Ground-state phase diagram of the Ising model on the Kekulé-distorted honeycomb lattice

The infinite Kekulé-distorted honeycomb lattice has sites (0,−2), (2,−2), (−2,0), (2,0), (−2,2), (0,2), repeated with periods (7,0) and (0,7), with metric R² = x² + xy + y². Each site has a spin σ = ±1, and H = Σ J σᵢσⱼ − Σ h σᵢ, counting each pair once, with couplings labelled by symmetry class.

class | R² | example | pairs per site
1 | 4 | (2,0) to (0,2) | 1
2 | 9 | (2,0) to (5,0) | 1/2
4 | 16 | (−2,0) to (2,0) | 1/2

Bound the ground-state energy per site, E₀, for all real J₁, J₂, J₄ and h.

With spatial averages M = ⟨σ⟩ and C = ⟨σᵢσⱼ⟩, the energy per site is E = −hM + J₁C₁ + (1/2)J₂C₂ + (1/2)J₄C₄. An inequality that holds in every state of a small cluster can be averaged over all the cluster's symmetry images. That makes it a linear constraint on these moments in any configuration, periodic or not. Below, a, b, c, … are the values on a cluster's sites, in order, and brackets give the classes of their pairs. A star marks the image under reversal of all spins.

On the pair a (−2,0), b (2,0) [in class 4], L₁ = ⟨(1−a)(1−b)⟩ = 1 − 2M + C₄ ≥ 0.
On (2,0), (5,0) [in class 2], L₂ = ⟨(1−a)(1−b)⟩ = 1 − 2M + C₂ ≥ 0.
On (2,0), (0,2) [in class 1], L₃ = ⟨(1−a)(1−b)⟩ = 1 − 2M + C₁ ≥ 0.
On the 4-site cluster a (−2,0), b (−2,2), c (0,2), d (2,0) [ab, bc, cd in class 1; da in 4], one of a = b, b = c, c = d, d ≠ a must fail. Their failure rates obey 3(1 − C₁)/2 + (1 + C₄)/2 ≥ 1, or L₄ = 2 − 3C₁ + C₄ ≥ 0.
On a (−2,0), b (2,0), c (0,2), d (−2,2) [bc, cd, da in 1; ab in 4], one of a = b, b ≠ c, c ≠ d, d ≠ a must fail. Their failure rates obey (1 − C₄)/2 + 3(1 + C₁)/2 ≥ 1, or L₅ = 2 + 3C₁ − C₄ ≥ 0.
On a (5,2), b (5,0), c (2,0), d (0,2), e (0,5), f (2,5) [ab, cd, ef in 1; bc, de, fa in 2], one of a = b, b ≠ c, c = d, d ≠ e, e = f, f ≠ a must fail. Their failure rates obey 3(1 − C₁)/2 + 3(1 + C₂)/2 ≥ 1, or L₆ = 4 − 3C₁ + 3C₂ ≥ 0.
On a (5,2), b (2,5), c (0,5), d (0,2), e (2,0), f (5,0) [bc, de, fa in 1; ab, cd, ef in 2], one of a = b, b ≠ c, c = d, d ≠ e, e = f, f ≠ a must fail. Their failure rates obey 3(1 − C₂)/2 + 3(1 + C₁)/2 ≥ 1, or L₇ = 4 + 3C₁ − 3C₂ ≥ 0.

These and their starred images, with the obvious 1 − C₂ ≥ 0 and 1 − C₄ ≥ 0, enclose a polytope with 17 vertices, listed here up to reversal. As E is linear, its least value at a vertex bounds E₀ from below.

vertex | k with Lₖ = 0 | M | C₁ | C₂ | C₄ | E
I | 1, 2, 3, 4 | 1 | 1 | 1 | 1 | (2J₁ + J₂ + J₄ − 2h)/2
II | 3, 5, 7 | 1/3 | −1/3 | 1 | 1 | (3J₂ + 3J₄ − 2J₁ − 2h)/6
III | 1, 1*, 2, 2*, 4, 6 | 0 | 1/3 | −1 | −1 | (2J₁ − 3J₂ − 3J₄)/6
IV | 1, 1*, 2, 2*, 3, 3*, 5 | 0 | −1 | −1 | −1 | (−2J₁ − J₂ − J₄)/2
V | 1, 3, 7 | 1/3 | −1/3 | 1 | −1/3 | (3J₂ − 2J₁ − J₄ − 2h)/6
VI | 2, 3, 5 | 1/3 | −1/3 | −1/3 | 1 | (3J₄ − 2J₁ − J₂ − 2h)/6
VII | 1, 1*, 3, 3*, 5, 7 | 0 | −1 | 1/3 | −1 | (J₂ − 6J₁ − 3J₄)/6
VIII | 2, 4, 6 | 1/3 | 1 | −1/3 | 1 | (6J₁ − J₂ + 3J₄ − 2h)/6
IX | 1, 1*, 4 | 0 | 1/3 | 1 | −1 | (2J₁ + 3J₂ − 3J₄)/6
X | 2, 2*, 6 | 0 | 1/3 | −1 | 1 | (2J₁ − 3J₂ + 3J₄)/6
XI | 1, 1*, 7 | 0 | −1/3 | 1 | −1 | (3J₂ − 2J₁ − 3J₄)/6
XII | 2, 2*, 5 | 0 | −1/3 | −1 | 1 | (3J₄ − 2J₁ − 3J₂)/6

Periodic structures realize these:
I: σ = +1 everywhere.
II: σ = −1 only where x + y ≡ 0 mod 7 (6-site cell).
III: σ = −1 only where 2x − y ≡ 2, 3, 6 mod 7 (6-site cell).
IV: σ = −1 only where x − y ≡ 2, 3 mod 7 (6-site cell).
V: σ = −1 only where 2x + y ≡ 2, 5 mod 14 (12-site cell).
VI: σ = −1 only where 2x − y ≡ 1, 2, 12, 13 mod 14 (12-site cell).
VII: σ = −1 only where 2x + y ≡ 2, 5, 10, 11 mod 14 (12-site cell).
VIII: σ = −1 only where x − y ≡ 2, 4, 17, 19 mod 21 (18-site cell).
IX: σ = −1 only at (2,0), (5,0), (−2,2), (0,2), (5,2), (7,2), (−5,5), (0,5), (2,5), (7,5), (2,7), (5,7), with periods (14,0), (0,14) (24-site cell).
X: σ = −1 only at (7,−5), (−5,−2), (0,−2), (2,−2), (−2,0), (2,0), (−2,2), (0,2), (5,2), (7,5), (−5,7), (5,7), with periods (14,0), (0,14) (24-site cell).
XI: σ = −1 only at (−2,−5), (7,−5), (−5,−2), (7,−2), (2,0), (5,0), (−2,2), (0,2), (−5,5), (0,5), (2,7), (5,7), with periods (14,0), (0,14) (24-site cell).
XII: σ = −1 only at (5,−5), (7,−5), (−5,−2), (0,−2), (−2,0), (2,0), (0,2), (5,2), (−5,5), (7,5), (−2,7), (2,7), with periods (14,0), (0,14) (24-site cell).

As all 17 are realized, the bound is always exact. A realized vertex is a ground state wherever no adjacent vertex (in brackets) is lower, for example:
X: J₄ ≤ 0 (III), 2J₁ + J₂ ≥ h (VIII), 2J₁ + J₂ + h ≥ 0 (VIII*), J₁ ≤ 0 (XII).
XI: J₄ ≥ h (V), J₄ + h ≥ 0 (V*), 2J₁ + J₂ ≤ 0 (VII), J₁ ≥ 0 (IX).
XII: 2J₁ + 3J₄ ≤ 0 (IV), J₂ ≥ h (VI), J₂ + h ≥ 0 (VI*), J₁ ≥ 0 (X).

The last table starts from the box in which each moment has its own range, and admits the Lₖ by cluster size. It counts the region's vertices and those that a structure realizes. The searches whose results were kept took 0.02 s, with candidate clusters and inequalities already listed.

inequalities | vertices | realized | relative volume
none | 16 | 2 | 5.34
up to 2 sites | 9 | 3 | 1.34
up to 4 sites | 12 | 10 | 1.02
up to 6 sites | 17 | 17 | 1.00